Is there a complete gap above band 1 of a centred rectangular lattice with plane group c2mm?

An atom in the infinite continuum has H = −∇² + V with

V = −5 cos x cos y.

The coordinates are the phases bᵢ·r of the conventional cell's reciprocal basis, so ∇² = ∂x² + 0.75∂y², with energies in units of ħ²b₁²/2m. Reciprocal vectors G = (h, j) have integer entries with h + j even, and |G|² = h² + 0.75j². Bound Δ = min E₂(k) − max E₁(k), over the whole Brillouin zone of the primitive cell.

Bounds are rounded outwards (lower ones down, upper ones up), and squared distances are rounded up. Percentages and bounds on Δ come from the printed numbers, unless marked “before rounding” or “by slope”.

Term by term, V ≥ v = −(5×1) = −5. Treated as separate oscillators (uncertified), the wells give Δ ≈ 2.7.

well at (in units of π) | per primitive cell | V | curvatures κ | quanta √(2κ) | lowest level
(0, 0) | 1 | −5.00 | 3.75, 5.00 | 2.74, 3.16 | −2.05

Symmetry and time reversal leave 1/4 of the zone, a quadrilateral with corners Γ = (0, 0), (0, 1), (7/8, 0) and (1/8, 1), where |k|² ≤ 49/64. Plane waves up to a cutoff give upper bounds. On the rest H(k) ≥ d(G) = (|G| − |k|max)² − 5. If every d exceeds 0.2, subtracting Σ V|G⟩⟨G|V/(d − 0.2) over them (Schur) gives a lower matrix, whose levels below 0.2 are lower bounds at every k. Where a coarse search puts the edges, the two matrices give:

G² up to | waves | least d | E₁ at (0, 1) | E₂ at (0, 1)
4 | 9 | (√7 − 0.875)² − 5 ≈ −1.9 | ≤ −1.97, no lower bound | ≤ 0.29, no lower bound
12 | 23 | (√15.75 − 0.875)² − 5 ≈ 4.6 | [−2.280, −2.257] | [−0.234, −0.189]
27 | 47 | (√27.75 − 0.875)² − 5 ≈ 14.3 | [−2.26567, −2.26559] | [−0.21005, −0.20981]

With 47 waves, the symmetry points and corners show that Δ ≤ −0.2 + 2.27 = 2.07:

k | levels for V = 0 | E₁ | E₂
Γ | 0, 7/4 (×4) | [−2.32, −2.31] | [0.12, 0.13]
(1/2, 1/2) | 7/16 (×2) | [−2.29, −2.28] | [−0.13, −0.12]
(0, 1) | 3/4 (×2) | [−2.27, −2.26] | [−0.22, −0.20]
(7/8, 0) | 0.77 (×3) | [−2.27, −2.26] | [−0.21, −0.20]

In between, use that H(k) − |k|² is affine in k. Cut the domain into six cells and freeze the lowest state of each centre. Its energy is at least E₁ and convex in k, so the corners prove E₁ ≤ −2.07:

corners | top Ritz value there
Γ, (0, 1/2), (1/16, 1/2) | −2.23, −2.26, −2.26
Γ, (1/2, 1/2), (1/16, 1/2) | −2.20, −2.16, −2.25
Γ, (7/8, 0), (1/2, 1/2) | −2.08, −2.07, −2.20
(0, 1/2), (0, 1), (1/16, 1/2) | −2.26, −2.17, −2.26
(1/16, 1/2), (0, 1), (1/8, 1) | −2.19, −2.23, −2.23
(1/16, 1/2), (1/2, 1/2), (1/8, 1) | −2.23, −2.20, −2.16

For E₂, cut the domain afresh, and in each cell add to the lower matrix a large multiple of the projector on the centre's lowest state. That has rank one, so the least eigenvalue μ is still at most E₂. For any point c, μ − |k − c|² is concave in k, so its least value at the corners bounds the whole cell. With rounded entries this gives E₂ ≥ −0.32:

corners | μ there | c | squared distance to c | least difference
Γ, (0, 1/2), (1/16, 1/2) | 0.05, −0.09, −0.09 | (0.03, 0.44) | 0.15, 0.01, 0.01 | −0.10
Γ, (1/2, 1/2), (1/16, 1/2) | 0.04, −0.20, −0.09 | (0.39, 0.39) | 0.27, 0.03, 0.12 | −0.23
Γ, (7/8, 0), (1/2, 1/2) | 0.08, −0.23, −0.21 | (0.61, 0.15) | 0.39, 0.09, 0.11 | −0.32
(0, 1/2), (0, 1), (1/16, 1/2) | −0.09, −0.30, −0.09 | (0, 1) | 0.19, 0, 0.20 | −0.30
(1/16, 1/2), (0, 1), (1/8, 1) | −0.16, −0.24, −0.23 | (0.02, 0.86) | 0.10, 0.02, 0.03 | −0.26
(1/16, 1/2), (1/2, 1/2), (1/8, 1) | −0.10, −0.13, −0.29 | (0.22, 0.87) | 0.13, 0.19, 0.03 | −0.32

Conversely, E₁ ≥ −2.26567 at (0, 1) and E₂ ≤ −0.20981 there too, so Δ ≤ 2.05586. The slack is the distance to that, as a share of its size. Now bisect the worst cell repeatedly, each half keeping its parent's bound if that is better. Here the corner values and distances aren't rounded. For comparison, the last column uses only that √(E + 5) has slope at most 1 in k, with at least as many cells.

cells | max E₁ ≤ | min E₂ ≥ | Δ ≥ | slack | time | Δ ≥, by slope
2 + 2 | −1.90 | −0.74 | 1.16 | 44% | 9 ms | −2.52
6 + 6 | −2.07 | −0.32 | 1.75 | 15% | 41 ms | −1.14
24 + 24 | −2.241 | −0.216 | 2.025 | 1.5% | 0.2 s | 0.67
100 + 100 | −2.26533 | −0.21005 | 2.05528 | 0.028% | 0.8 s | 1.49

So 2.05528 ≤ Δ ≤ 2.05586, and the gap is complete. Before rounding, the cutoff's uncertainty in the two levels behind the upper bound makes up 55% of this interval. Discarding the cells whose bounds rule them out puts the minimum within 0.034 of (0, 1), up to symmetry. The oscillator estimate is about 1.3 times the gap.

The same proof at other depths gives:

V scaled by | max E₁ | min E₂ | Δ
0.25 | [0.18, 0.20] | [0.60, 0.62] | [0.40, 0.44]
0.5 | [−0.58, −0.56] | [0.50, 0.51] | [1.06, 1.09]
0.75 | [−1.40, −1.38] | [0.20, 0.21] | [1.58, 1.61]
1 | [−2.26567, −2.26533] | [−0.21005, −0.20981] | [2.05528, 2.05586]